A lower bound worked in full for the thiocyanate ion (NCS⁻) with S–C–N at 135°, (4e, 3o)

The model geometry is linear, with these bond lengths in Å: C–S 1.66; C–N 1.18. From there the angle S–C–N is set to 135°. H is the Coulomb Hamiltonian of 4 electrons in the 3 natural orbitals of a ¹A′ CASSCF/cc-pVDZ solution, with 13 inner orbitals (12 a′, 1 a″) kept full.

Orbitals (Cs labels; main atomic weights):
1 (a″): S 3pπ
2 (a″): π(C–N); N 2p 60%, C 2p 36%
3 (a″): π*(C–N); C 2p 53%, N 2p 39%

With E_pq = Σ_σ a†_pσ a_qσ, and leaving out the constant energy of the nuclei and inner orbitals, H = Σ h_pq E_pq + ½ Σ (pq|rs)(E_pq E_rs − δ_qr E_ps). The integrals below, rounded to whole millihartrees (mEh), define this finite model, whose lower bounds say nothing about the continuum. Those not related to them by permutation symmetry are zero.
h₁₁ = −1065, h₂₂ = −1233, h₃₃ = −843, h₁₂ = 97, h₁₃ = 62, h₂₃ = −3
(11|11) = 437, (22|22) = 526, (33|33) = 534, (11|22) = 242, (11|33) = 271, (22|33) = 512
(12|12) = 14, (13|13) = 28, (23|23) = 150
(11|12) = 17, (11|13) = 30, (11|23) = 51, (12|13) = 19, (12|22) = −33, (12|23) = −13, (12|33) = −35, (13|22) = −52, (13|23) = −9, (13|33) = −56, (22|23) = −75, (23|33) = −49

Enclose its lowest singlet energy E by a trial state and a certificate short enough to check.

Energy bounds are rounded outwards (lower ones down, upper ones up), and floors on eigenvalues are rounded down. Gaps come from the printed energies.

The determinant Φ with occupations |220⟩ has E₀ = 2h₁₁ + 2h₂₂ + (11|11) + (22|22) + 4(11|22) − 2(12|12) = −2693. These orthogonal functions have its spin:
E₃₂²Φ/2, with coupling to Φ (23|23) = 150, lies −2h₂₂ + 2h₃₃ − (22|22) + (33|33) − 4(11|22) + 4(11|33) + 2(12|12) − 2(13|13) = 876 above it
E₃₁²Φ/2, with coupling to Φ (13|13) = 28, lies −2h₁₁ + 2h₃₃ − (11|11) + (33|33) − 4(11|22) + 4(22|33) + 2(12|12) − 2(23|23) = 1349 above it
On Φ and these, H − E₀ has the lower triangle [0; 150, 876; 28, 14, 1349]. The coefficients 1, −0.17, −0.02 give E ≤ −2693 − 26.1688/1.0293 ≤ −2718.42. Full CI, which is numerically exact, gives E ≤ −2718.440, so the correlation energy E₀ − E is 25.440 mEh.

On 4 electrons, H is a sum over pairs of K = (h + h′)/3 + v, where h and h′ act on the pair's two electrons and v is their repulsion. A singlet has on average 3 singlet and 3 triplet pairs. Each costs at least K's lowest eigenvalue for its spin (the D condition). The normalized pair 11 has 2×(−1065)/3 + 437 = −273.0, and 12 has (−1065 − 1233)/3 + 242 ± 14. Here are K's blocks, as rounded lower triangles, each with a floor on its eigenvalues that was proved by exact elimination.
Singlet 11, 12, 13, 22, 23, 33: [−273.0; 69.8, −510.0; 71.7, 69.0, −337.0; 14.0, −0.9, −18.4, −296.0; 26.9, −44.3, −11.7, −107.5, −30.0; 28.0, −12.7, −50.0, 150.0, −70.7, −28.0] ≥ −546.0
Triplet 12, 13, 23: [−538.0; 31.0, −393.0; 18.3, 6.3, −330.0] ≥ −545.7
So E ≥ −3×546.0 − 3×545.7 = −3275.1, a gap of 2188% of the correlation energy.

Holes give the Q condition. The full shell has the Fock elements F₁₁ = −1065 + 437 + 2×242 − 14 + 2×271 − 28 = 356, F₂₂ = −1233 + 526 + 2×242 − 14 + 2×512 − 150 = 637, F₃₃ = −843 + 534 + 2×271 − 28 + 2×512 − 150 = 1079, F₁₂ = 20, F₁₃ = −55 and F₂₃ = −44, and the energy tr(h + F) = −1069. Its 2 holes have −F for h and the same repulsion, and form one singlet pair.
Singlet 11, 12, 13, 22, 23, 33: [−275.00; −4.24, −737.00; 120.21, 114.00, −1136.00; 14.00, −74.95, −18.38, −748.00; 26.87, −10.00, −64.00, −43.84, −1054.00; 28.00, −12.73, −1.41, 150.00, −7.07, −1624.00] ≥ −1649.45
So E ≥ −1069 − 1649.45 = −2718.45, which is exact but for rounding, since any state of one pair is allowed.